A sum of squares for the XY model on two triangles that share a side

Each site has a spin ½ with Pauli matrices X, Y, Z, and a string is a product of these. Enclose the lowest eigenvalue E₀ of
  (a) H = 3X₁X₂ + 3X₁X₃ + 3X₂X₃ + 3X₂X₄ + 3X₃X₄ + Y₁Y₂ + Y₁Y₃ − Y₂Y₃ + Y₂Y₄ + Y₃Y₄
  (b) H = 2X₁X₂ + 2X₁X₃ + 3X₂X₃ + 2X₂X₄ + 2X₃X₄ − 3Y₁Y₂ − 3Y₁Y₃ − 2Y₂Y₃ − 3Y₂Y₄ − 3Y₃Y₄
  (c) H = −X₁X₂ − X₁X₃ − 3X₂X₃ − X₂X₄ − X₃X₄ − 2Y₁Y₂ − 2Y₁Y₃ − 4Y₂Y₃ − 2Y₂Y₄ − 2Y₃Y₄

Bounds are rounded outwards (lower ones down, upper ones up). Unless stated otherwise, percentages come from the rounded numbers as printed.

(a) Giving each term its own lowest eigenvalue, E₀ ≥ −20. The aim is to write the energy as a constant plus squares A†A, whose means cannot be negative. H is unchanged by the site permutations (1 4) and (2 3). Average the ground state over the group that these generate, and write ≃ between operators that then have equal means. Then H ≃ 12X₁X₂ + 3X₂X₃ + 4Y₁Y₂ − Y₂Y₃. In A†A, two strings with real coefficients leave a cross term only if they commute, and a relative factor i reverses that. Take
  A₁ = X₂X₄ + 9Y₂Y₃ + 4Y₂Y₄ − 9iZ₂Y₃X₄ − Z₁Z₂ − 3Z₂Z₃
    A₁†A₁ = 189 − 8Z₂Z₄ − 18Y₂Y₃ + 72Y₃Y₄ + 162X₂X₄ + 54X₂X₃ + 54X₃X₄ + 6Z₁Z₃ ≃ 189 − 2Z₁Z₂ − 18Y₂Y₃ + 72Y₁Y₂ + 216X₁X₂ + 54X₂X₃
Let W = A₁†A₁, and compare it with the energy term by term:
operator | coefficient in W | in 18H
X₁X₂ | 216 | 216
X₂X₃ | 54 | 54
Y₁Y₂ | 72 | 72
Y₂Y₃ | −18 | −18
Z₁Z₂ | −2 | 0
1 | 189 | 0
So 18H ≃ W − 189 + 2Z₁Z₂. As ⟨W⟩ ≥ 0 and no string's mean exceeds 1 in size, E₀ ≥ (−189 − 2)/18 = −191/18 ≥ −10.6112.

For an upper bound, start from the uniform mixture with X₁X₂ = X₁X₃ = X₃X₄ = −1. With c = cos θ and s = sin θ, U = exp(iθG/2) has U†PU = cP + i·sPG if P anticommutes with G. Apply U in turn for
  G = Z₁X₂Y₃, c₁ = 24/25, s₁ = −7/25
  G = Z₁Y₂X₃, c₂ = 12/13, s₂ = −5/13
  G = Y₂X₃Z₄, c₃ = 24/25, s₃ = −7/25
  G = X₁Z₃Y₄, c₄ = 24/25, s₄ = −7/25
Only products of the fixed strings have nonzero means in the starting state, so ⟨X₁X₂⟩ = ⟨X₃X₄⟩ = −c₁c₃ = −576/625, ⟨X₁X₃⟩ = ⟨X₂X₄⟩ = −c₂c₄ = −288/325, ⟨X₂X₃⟩ = c₁c₂c₃c₄ + s₁s₂s₃s₄ = 167603/203125, ⟨Y₁Y₂⟩ = s₂c₄ = −24/65, ⟨Y₁Y₃⟩ = s₁c₃ = −168/625, ⟨Y₂Y₃⟩ = s₁s₂c₃c₄ + c₁c₂s₃s₄ = 34272/203125, ⟨Y₂Y₄⟩ = c₁s₃ = −168/625, ⟨Y₃Y₄⟩ = c₂s₄ = −84/325. This gives ⟨H⟩ = 3·(−576/625) + 3·(−288/325) + 3·(167603/203125) + 3·(−288/325) + 3·(−576/625) − 24/65 − 168/625 − 34272/203125 − 168/625 − 84/325 ≤ −9.7051.

Hence −10.6112 ≤ E₀ ≤ −9.7051, a gap of 9.3% of the trial energy's depth below the spectrum's mean (at 0). Numerically (uncertified) E₀ ≈ −10.4481, so the upper bound has 82% of the slack.

(b) Term by term, E₀ ≥ −25. Average as before. Then H ≃ 8X₁X₂ + 3X₂X₃ − 12Y₁Y₂ − 2Y₂Y₃. Take
  A₁ = 9Z₁X₂ − 12X₁Z₂ + 3Z₁X₃ − 6Z₂X₃ + 2X₂Z₃
    A₁² = 274 − 216Y₁Y₂ + 54X₂X₃ + 36Z₁Z₃ + 144X₁X₃ − 36Z₁Z₂ − 24Y₂Y₃ ≃ 274 − 216Y₁Y₂ + 54X₂X₃ + 144X₁X₂ − 24Y₂Y₃
Let W = A₁²:
operator | in W | in 18H
X₁X₂ | 144 | 144
X₂X₃ | 54 | 54
Y₁Y₂ | −216 | −216
Y₂Y₃ | −24 | −36
1 | 274 | 0
So 18H ≃ W − 274 − 12Y₂Y₃. Thus E₀ ≥ (−274 − 12)/18 = −143/9 ≥ −15.8889.

For an upper bound, start from the uniform mixture with Y₁Y₂ = Y₁Y₃ = Y₃Y₄ = 1. Apply U in turn for
  G = Y₁X₂Z₃, c₁ = 24/25, s₁ = −7/25
  G = Z₁X₂Y₃, c₂ = 40/41, s₂ = −9/41
  G = X₂Y₃Z₄, c₃ = 40/41, s₃ = −9/41
Then ⟨X₁X₂⟩ = c₁s₂ = −216/1025, ⟨X₁X₃⟩ = ⟨X₃X₄⟩ = 0, ⟨X₂X₃⟩ = s₁c₂c₃ = −448/1681, ⟨X₂X₄⟩ = c₁s₃ = −216/1025, ⟨Y₁Y₂⟩ = ⟨Y₃Y₄⟩ = c₁c₃ = 192/205, ⟨Y₁Y₃⟩ = ⟨Y₂Y₄⟩ = c₁c₂ = 192/205, ⟨Y₂Y₃⟩ = c₂c₃ = 1600/1681. This gives ⟨H⟩ = 2·(−216/1025) + 3·(−448/1681) + 2·(−216/1025) − 3·(192/205) − 3·(192/205) − 2·(1600/1681) − 3·(192/205) − 3·(192/205) ≤ −14.7851.

Hence −15.8889 ≤ E₀ ≤ −14.7851, a gap of 7.5% of the trial energy's depth below the spectrum's mean (at 0). Numerically E₀ ≈ −15.6378, so the upper bound has 77% of the slack.

(c) Term by term, E₀ ≥ −19. Average as before. Then H ≃ −4X₁X₂ − 3X₂X₃ − 8Y₁Y₂ − 4Y₂Y₃. Take
  A₁ = 6Y₁Z₂X₃ − 8Y₁X₂Z₃ − X₁Y₂Z₃ + 3Z₁X₂Y₃
    A₁² = 110 − 96Y₂Y₃ + 16Z₁Z₂ − 48X₁X₃ ≃ 110 − 96Y₂Y₃ + 16Z₁Z₂ − 48X₁X₂
  A₂ = 8Y₁ − 8Y₂ + 2iZ₁X₃ − 3iZ₂X₃
    A₂†A₂ = 141 − 128Y₁Y₂ − 32X₁X₃ − 48X₂X₃ − 12Z₁Z₂ ≃ 141 − 128Y₁Y₂ − 32X₁X₂ − 48X₂X₃ − 12Z₁Z₂
Let W = 2A₁² + 3A₂†A₂:
operator | in W | in 48H
X₁X₂ | 2·(−48) + 3·(−32) = −192 | −192
X₂X₃ | 3·(−48) = −144 | −144
Y₁Y₂ | 3·(−128) = −384 | −384
Y₂Y₃ | 2·(−96) = −192 | −192
Z₁Z₂ | 2·16 + 3·(−12) = −4 | 0
1 | 2·110 + 3·141 = 643 | 0
So 48H ≃ W − 643 + 4Z₁Z₂. Thus E₀ ≥ (−643 − 4)/48 = −647/48 ≥ −13.4792.

For an upper bound, take these blocks side by side (unnormalized, with Z = 1 on ↑):
  3i|↑↑↑⟩ + 6|↑↑↓⟩ + 6|↑↓↑⟩ − 5i|↑↓↓⟩ + 5|↓↑↑⟩ − 6i|↓↑↓⟩ − 6i|↓↓↑⟩ − 3|↓↓↓⟩ on sites 1, 2 and 3, with ⟨X₂⟩ = ⟨X₃⟩ = 0, ⟨Y₂⟩ = ⟨Y₃⟩ = −48/53, ⟨X₁X₂⟩ = ⟨X₁X₃⟩ = 12/53, ⟨Y₁Y₂⟩ = ⟨Y₁Y₃⟩ = 48/53, ⟨X₂X₃⟩ = 21/53, ⟨Y₂Y₃⟩ = 51/53
  |↑⟩ − i|↓⟩ on site 4, with ⟨X₄⟩ = 0, ⟨Y₄⟩ = −1
A term's mean is the product of its parts' means in the blocks. This gives ⟨H⟩ = −12/53 − 12/53 − 3·(21/53) − 2·(48/53) − 2·(48/53) − 4·(51/53) − 2·(−48/53)·(−1) − 2·(−48/53)·(−1) = −675/53 ≤ −12.7358.

Hence −13.4792 ≤ E₀ ≤ −12.7358, a gap of 5.8% of the trial energy's depth below the spectrum's mean (at 0). Numerically E₀ ≈ −13.3147, so the upper bound has 78% of the slack. Of the unrounded lower bound's slack in the ground state, in shares rounded to add up, the squares in turn hold 57%, 5%, and the leftover terms 38%.